Using the spin of an open shell in a 2-RDM bound: 5 electrons in 6 orbitals of the radical [AlH][SiH3]

The radical AlH₄Si (SMILES [AlH][SiH3]). Bond lengths in Å: Al–Si 2.44; Al–H3 1.60. We keep 5 electrons in 6 localized ROHF/6-31G* orbitals of the doublet, and freeze the other 26. Filled in the mean field: 1 = σ(Al–H3), 2 = σ(Al–Si). Half filled: 3 = sp(Al). Empty: 4 = p(Al), 5 = σ*(Al–Si), 6 = σ*(Al–H3).

H = Σ h_pq E_pq + ½ Σ (pq|rs)(E_pq E_rs − δ_qr E_ps), where E_pq = a_p†a_q + b_p†b_q, and a and b annihilate up and down electrons. Our bounds are for this finite model, defined by these rounded integrals, with h_pq = h_qp, (pq|rs) = (qp|rs) = (rs|pq) and all others zero. Repulsion integrals under 10 were replaced by their mean field. All energies are in millihartree.
h11 = −1717, h22 = −1641, h33 = −1292, h44 = −1270, h55 = −1097, h66 = −1131, h12 = −58, h13 = 19, h15 = −35, h16 = 19, h23 = −2, h25 = −99, h26 = −48, h35 = −2, h36 = −45, h56 = −79
(11|11) = 533, (11|22) = 224, (11|33) = 258, (11|44) = 281, (11|55) = 244, (11|66) = 451, (22|22) = 456, (22|33) = 263, (22|44) = 271, (22|55) = 347, (22|66) = 250, (33|33) = 350, (33|44) = 284, (33|55) = 255, (33|66) = 274, (44|44) = 316, (44|55) = 257, (44|66) = 281, (55|55) = 306, (55|66) = 252, (66|66) = 423
(13|13) = 21, (14|14) = 22, (15|15) = 16, (16|16) = 104, (23|23) = 28, (24|24) = 22, (25|25) = 61, (26|26) = 15, (34|34) = 33, (35|35) = 25, (36|36) = 29, (45|45) = 17, (46|46) = 22, (56|56) = 18
(11|13) = −44, (11|15) = −15, (11|16) = −91, (11|25) = 40, (11|26) = 36, (11|35) = −27, (11|36) = 59, (11|56) = 13, (22|15) = 30, (22|16) = 26, (22|23) = −33, (22|25) = −11, (22|26) = −13, (22|35) = 39, (22|36) = −22, (22|56) = 15, (33|13) = 25, (33|16) = 20, (33|23) = 35, (33|25) = 30, (33|35) = −11, (33|56) = −19, (44|12) = 11, (44|13) = 11, (44|16) = 27, (44|23) = 18, (44|25) = 42, (55|15) = 15, (55|16) = 23, (55|23) = −15, (55|35) = 17, (66|13) = −30, (66|16) = −80, (66|23) = 13, (66|25) = 40, (66|26) = 24, (66|35) = −15, (66|36) = 40
(12|16) = 11, (12|25) = 10, (13|16) = 33, (13|56) = −12, (14|24) = 13, (14|34) = 15, (14|46) = 19, (15|35) = 10, (15|36) = −11, (15|56) = 12, (16|36) = −23, (23|25) = 22, (23|56) = −14, (24|34) = 17, (24|45) = 17, (24|46) = 11, (25|35) = −14, (26|35) = −11, (26|36) = 12, (26|56) = 11, (34|46) = 10, (35|36) = −14

How cheaply can we narrow the window on the energy E of the lowest doublet, and how much comes from its spin alone? The variational 2-RDM (two-electron reduced density matrix) lower bound, or bootstrap, is a semidefinite program. Its unknowns are the one- and two-body moments (expectation values), and it minimizes ⟨H⟩ under conditions that the true state meets. The moments that it finds, the minimizer, need not be those of any state. They can be taken real, and averaged over spin rotations and the changes of orbitals' signs that leave H unchanged. For an open shell, averaging over rotations makes the program smaller but the bound weaker. We start with the sum rules ⟨N⟩ = 5, ⟨E_pq N⟩ = 5⟨E_pq⟩ and ⟨S²⟩ = ¾, and with ⟨O†O⟩ ≥ 0 for every O that removes two electrons (the P condition), adds two (Q) or moves one (G). Our plan from the start is to take the state with Sz = S in place of the average over rotations. In the first step we compare that with some cheap conditions, and then we set a target for the gap. At each later step we try further conditions, going on to larger ones, up to a limit, if none gains much. We shortlist them by their results, and from that list keep the cheapest that meets the target, or else the cheapest that gains at least nine tenths as much as the best.

For orbital 1, say, α1 = a1†a1, β1 = b1†b1, α1′ = 1 − α1, n1 = E11, m1 = 2 − n1, q1 = n1 − 1, S1 is its spin, and z1, s1 and d1 project on zero, single and double occupation. A configuration lists the number of electrons in each orbital. The upper bound comes from a truncated configuration-interaction (CI) trial state, here CISD (up to two electrons moved from 221000), at −5150.08. Its main configurations, with their weights rounded down, are 221000 97.8%, 021002 0.80%, 201020 0.40%, 022001 0.16%, 210200 0.12%, 120200 0.12%. We build several such states with the help of full CI, which is affordable here, and pick one with a small error. Full CI also guides the search, by showing how much is left to gain. Numbers are computed in floating point unless they are called proved. Proved bounds are rounded outwards. Unproved energies and gains can be off by 1 in their last digit, as we round them so that they add up. Working uses the printed numbers, an expectation value given without working uses the unrounded moments, and a 0 may be a small number rounded.

Step 1. P, Q and G give −5156.69, which leaves a gap of 6.61. We show a few of the moments, rounded, in units of 10⁻⁴. We mostly pick ones that differ a lot from the trial state's, or that a test below depends on.
moment | meaning | trial state | minimizer
n4 | electrons in p(Al) | 83 | 238
q3 | excess electrons in sp(Al) | −22 | −155
m2n5 | holes in σ(Al–Si) times electrons in σ*(Al–Si) | 194 | 382
S3·S4 | spin correlation of sp(Al) and p(Al) | 0 | 16
S4·S6 | spin correlation of p(Al) and σ*(Al–H3) | 0 | 4
S5·S6 | spin correlation of σ*(Al–Si) and σ*(Al–H3) | −1 | 12
E52² | a pair from σ(Al–Si) to σ*(Al–Si) | −1253 | −1599
Against the trial state, the minimizer changes the terms of H that move no electrons by +9.7. Among the others, it saves most on moving a pair from σ(Al–Si) to σ*(Al–Si) (−2.1), then a pair from σ(Al–H3) to σ*(Al–H3) (−1.8), then two electrons from σ(Al–H3) to sp(Al) and σ*(Al–H3) (−1.3).

In this step we search separately for inequalities that involve the total spin, and reserve up to two numbered tests for them, even if other kinds of test promise more. To find the other numbered tests, we scan thousands of simple inequalities and equations at the minimizer, and pick a few that it breaks, favouring short ones with a large estimated gain.

(1) While p(Al) holds one electron, the other orbitals have spin 0 or 1, to make ½ in all. Then S4·S = ½(S² + S4² − (S − S4)²) is ¾ or −¼. So S4·S ≤ ¾ s4.
⟨S4·S⟩ = ⟨¾ s4 + S1·S4 + S2·S4 + S3·S4 + S4·S5 + S4·S6⟩ = ¾(14) + 3 + 2 + 16 + 4 + 4 = 39.5
⟨¾ s4 − S4·S⟩ = ¾(14) − 39.5 = −29, which is impossible. The trial state gives 0.

(2) Let T = S4 + S5, the spin of p(Al) and σ*(Al–Si), and R = S − T. They must couple to spin ½, so T·S = ½(S² + T² − R²) is 0 if T² = 0, and otherwise has these ranges: T² = ¾, −¼ to ¾; T² = 2, −½ to 1. So T² − T·S ≥ 0.
⟨T·R⟩ = ⟨S1·S4 + S2·S4 + S3·S4 + S4·S6 + S1·S5 + S2·S5 + S3·S5 + S5·S6⟩ = 3 + 2 + 16 + 4 + 0 + 0 + (−4) + 12 = 33
With T·S = T² + T·R, ⟨T² − T·S⟩ = ⟨−T·R⟩ = −33, which is impossible. The trial state gives 4.7.

(3) An odd number of electrons in σ(Al–Si), p(Al) and σ*(Al–Si) leaves a net spin. With Y = m2 − n4 − n5 + 1 and T = S2 − S4 + S5, Y + 2Tz is odd, so its square is at least 1, and averaging over rotations gives 3Y² + 4T² ≥ 3.
⟨Y²⟩ = ⟨1 + 3 m2 − n4 − n5 + 2 z2 + 2 d4 + 2 d5 − 2 m2n4 − 2 m2n5 + 2 n4n5⟩ = 10000 + 3(240) − 238 − 204 + 2(115) + 2(112) + 2(89) − 2(211) − 2(382) + 2(62) = 9848
⟨T²⟩ = ⟨¾ s2 + ¾ s4 + ¾ s5 − 2 S2·S4 + 2 S2·S5 − 2 S4·S5⟩ = ¾(10) + ¾(14) + ¾(26) − 2(2) + 2(0) − 2(4) = 25.5
⟨3Y² + 4T² − 3⟩ = 3(9848) + 4(25.5) − 30000 = −354, which is impossible. The trial state gives 175.

Erdahl's T1 condition is ⟨O†O + OO†⟩ ≥ 0 for any sum O of products of three annihilators. The three-body terms cancel. T2 is like T1, but for products of a creator followed by two annihilators. T2′ extends T2 by letting each of its two squares add its own single annihilators, on any of the same orbitals, to O. Braces limit O to some orbitals. Three sets in braces give the orbitals for each of O's three factors. Doublet or quartet limits O to that spin. We can ask that a few orbitals have a positive reduced density matrix, with only the electron numbers and spins that the other orbitals can complete. Its higher moments are new unknowns, shared with any other condition on those orbitals.
A condition's cost is its number of Lagrange multipliers: one for an equation or inequality, and r(r + 1)/2 for each spin block with r rows, which makes 2034 for P, Q and G. Its least eigenvalue is that of its matrix at the current minimizer, in the moments' units, with a row for each distinct product of operators. Its gain is the rise in the bound when we add it and solve again. A density matrix has a row for each allowed state. Higher moments are chosen to make the least eigenvalue as large as possible, even where kept conditions share them.
Instead of averaging over rotations, we can take the member |ψ⟩ of the multiplet with Sz = S. Its up and down moments are then separate unknowns, the sum rules say that N↑ − 3, N↓ − 2 and S₊ = Σ a_p†b_p annihilate it, and each block has one change in Sz instead of one spin.
To search for good orbitals for a type of condition, we estimate the gains of many choices, solve with up to three of the most promising, and list the best. Other candidates may just take the orbitals of a numbered test. In all we solve with 17 conditions, and list 10.
condition | cost | least eigenvalue | gain
(2) alone | 1 | – | 0.06
(1) for every choice of orbitals | 6 | – | 0.23
(2) for every choice of orbitals | 15 | – | 0.31
T1 on {2,4,5} | 37 | −18 | 0.11
(3) for every choice of orbitals | 60 | – | 0.15
T2′ on {5,6} | 81 | −14 | 0.05
density matrix of {2,4,5} | 104 | −1.2 | 0.11
quartet T2 on {1,2,3,6} | 300 | −45 | 0.89
quartet T2 on {1,2,3,5,6}†{1,5,6}{2,5,6} | 465 | −36 | 1.51
P, Q and G for Sz = S | 5772 | – | 3.51
Taking Sz = S gains most in this table, but we put a low cap on the others' cost. Adding all of T1 instead would gain 3.19 at a cost of 2695. As planned, we take Sz = S from now on, and the gap falls to 3.10. We set a target of 1.

Step 2.
moment | meaning | trial state | minimizer
m1m2 | holes in σ(Al–H3) times holes in σ(Al–Si) | 8 | 193
m1n4 | holes in σ(Al–H3) times electrons in p(Al) | 55 | 246
α3 − β3 | spin density of sp(Al) | 9923 | 9848
α4 − β4 | spin density of p(Al) | 0 | 27
E61² | a pair from σ(Al–H3) to σ*(Al–H3) | −1770 | −1896

The negative eigenvalues of the whole T1 matrix, over spin orbitals, add up to −789 in those units, with most weight on products of the orbitals 114 (8%), 146 (7%), 256 (6%) and 156 (6%). Those of T2 add up to −4755, led by 6†14 (5%), 5†24 (2%), 2†16 (2%) and 1†26 (2%).

(4) This tests the amplitude for moving a pair from σ(Al–H3) to σ*(Al–H3) with the T1 operators u = a1b1b4, v = b4a6b6 and w = b3b4a6, writing (u,v) for ⟨u†v + vu†⟩.
(u,u) = ⟨α1β1β4 + α1′β1′β4′⟩ = ⟨β4 + α1′β1′ − α1′β4 − β1′β4⟩ = 70 + 125 − 50 − 70 = 75
(v,v) = ⟨β4α6β6 + β4′α6′β6′⟩ = ⟨1 − β4 − α6 − β6 + β4α6 + β4β6 + α6β6⟩ = 10000 − 70 − 132 − 105 + 43 + 36 + 103 = 9875
(w,w) = ⟨β3β4α6 + β3′β4′α6′⟩ = ⟨1 − β3 − β4 − α6 + β3β4 + β3α6 + β4α6⟩ = 10000 − 45 − 70 − 132 + 8 + 25 + 43 = 9829
(u,v) = ⟨a6†b6†b1a1⟩ = −948
(u,w) = ⟨a6†b3†b1a1⟩ = −438
(v,w) = ⟨−b6†b3 + b6†b3β4 + b6†b3α6⟩ = −41 + 11 + 41 = 11
For O = 20u + 2v + w, (O,O) = 400(75) + 4(9875) + 9829 + 80(−948) + 40(−438) + 4(11) = −13987, which is impossible. The trial state gives 9036. Mixing in 13987/23023 ≈ 61% of the trial state would repair it, so alone it can close at most that much of the gap.

(5) In a doublet, the spins of σ(Al–Si) and σ*(Al–Si) are correlated equally along every axis, since S2·S5 − 3 S2z S5z has spin 2, which can't couple ½ to ½.
⟨S2·S5 − 3 S2z S5z⟩ = ⟨½ α2′α5 − ½ β2′α5 − ½ α2′β5 − a2†b5†b2a5 + ½ β2′β5⟩ = ½(78) − ½(87) − ½(62) − 0 + ½(64) = −3.5, which is impossible.

Spin-resolved P, Q and G count only the part of O|ψ⟩ whose spin equals its Sz = M ≥ 0. With O′ = [S₊, O] and O″ = [S₊, O′], its squared norm is ⟨O†O⟩ − ⟨O′†O′⟩/(2M + 2) + ⟨O″†O″⟩/(2(2M + 2)(2M + 3)). The quadrupole sum rules say that all two-body operators of spin 2 have zero expectation in a doublet.
We solve with 27 conditions, and list 12. From a long list like this one we also drop some at random, but never the best of all.
condition | cost | least eigenvalue | gain
(4) alone | 1 | – | 0.10
T2 on {1,2,3}†{1}{2} | 102 | −15 | 0.03
quadrupole sum rules | 120 | – | 0.20
T2′ on {1,2} | 216 | −13 | 0.02
density matrix of {1,2,6} | 218 | – | 0.44
spin-resolved P | 786 | −4.8 | 0.05
spin-resolved Q | 786 | −13 | 0.14
T2 on {1,2,6} | 1422 | −27 | 0.14
T2′ on {1,2,6} | 1896 | −31 | 0.20
T2 on {1,2,3,6}†{1,2,6}{1,2,6} | 2508 | −38 | 0.38
T1 on {1,2,3,5,6} | 2660 | −36 | 1.15
spin-resolved G | 3294 | −14 | 0.42
We keep T1 on {1,2,3,5,6}, and the gap falls to 1.95.

Step 3. The unit is now 10⁻⁵.
moment | meaning | trial state | minimizer
m1m2 | holes in σ(Al–H3) times holes in σ(Al–Si) | 80 | 1492
m1n4 | holes in σ(Al–H3) times electrons in p(Al) | 550 | 2242
α3 − β3 | spin density of sp(Al) | 99234 | 98578
α4 − β4 | spin density of p(Al) | 0 | 245
E61² | a pair from σ(Al–H3) to σ*(Al–H3) | −17699 | −18572

The negative eigenvalues of T1 add up to −2844, led by 114 (14%), 146 (12%), 224 (9%) and 245 (8%). Those of T2 add up to −21729, led by 6†14 (6%), 5†24 (3%), 6†16 (3%) and 2†16 (2%).

(6) In a doublet, the spins of σ(Al–H3) and σ(Al–Si) are correlated equally along every axis, since 3 S1z S2z − S1·S2 has spin 2, which can't couple ½ to ½.
⟨3 S1z S2z − S1·S2⟩ = ⟨½ α1′α2′ − ½ β1′α2′ − ½ α1′β2′ + a1†b2†b1a2 + ½ β1′β2′⟩ = ½(102) − ½(345) − ½(442) + (−5) + ½(603) = −46, which is impossible.

(7) X = β3 + α4 + β5 + β6 − α1′ − α2′ takes integer values, so X(X − 1) ≥ 0.
⟨½X(X − 1)⟩ = ⟨α1′ + α2′ + α1′α2′ − α1′β3 − α1′α4 − α1′β5 − α1′β6 − α2′β3 − α2′α4 − α2′β5 − α2′β6 + β3α4 + β3β5 + β3β6 + α4β5 + α4β6 + β5β6⟩ = 1257 + 773 + 102 − 219 − 492 − 48 − 927 − 150 − 387 − 539 − 37 + 86 + 1 + 2 + 215 + 275 + 1 = −87, which is impossible. The trial state gives 38. So alone it can close at most 87/125 ≈ 70% of the gap.

We solve with 23 conditions, and list 12.
condition | cost | least eigenvalue | gain
(7) alone | 1 | – | 0.02
quadrupole sum rules | 120 | – | 0.20
T2′ on {3,6} | 216 | −50 | 0.01
density matrix of {1,2,6} | 218 | – | 0.17
spin-resolved Q | 786 | −48 | 0.05
spin-resolved P | 786 | −53 | 0.05
T2′ on {1,2,3} | 1896 | −123 | 0.06
spin-resolved G | 3294 | −64 | 0.17
all of T1 | 8610 | −355 | 0.82
T2′ on {1,2,3,6} | 9912 | −590 | 0.60
T2 on {1,2,3,5,6}†{1,6}{1,2,3,5} | 13470 | −292 | 0.77
T2′ on {1,2,3,6}†{1,2,6}{1,3,5,6} | 17334 | −616 | 0.98
We keep T2′ on {1,2,3,6}†{1,2,6}{1,3,5,6}, and the gap falls to 0.97.

That meets the target. All three spin-resolved conditions and the quadrupole sum rules, in place of our additions, would leave 2.29. Leaving out each addition in turn would lose 0.17 and 0.98. For comparison, P, Q and G for Sz = S would leave 1.13 with all of T1 at a cost of 8610, or 0.40 with all of T2′ at a cost of 109632.

For the conditions that we kept, the Lagrange multipliers write H as a constant plus terms with nonnegative expectation values (a sum-of-squares certificate, too long to print). Rounding them and the trial state, checking in exact arithmetic and rounding the result outwards proves −5151.06 ≤ E ≤ −5150.08.
Evaluating the certificate in the trial state shows where the remaining gap is, rounded so as to add up: 0.18 in P, 0.09 in Q, 0.22 in G, 0.09 in T1 on {1,2,3,5,6} and 0.39 in T2′ on {1,2,3,6}†{1,2,6}{1,3,5,6}. Full CI gives −5150.47, so 0.39 of the gap is the trial state's own error.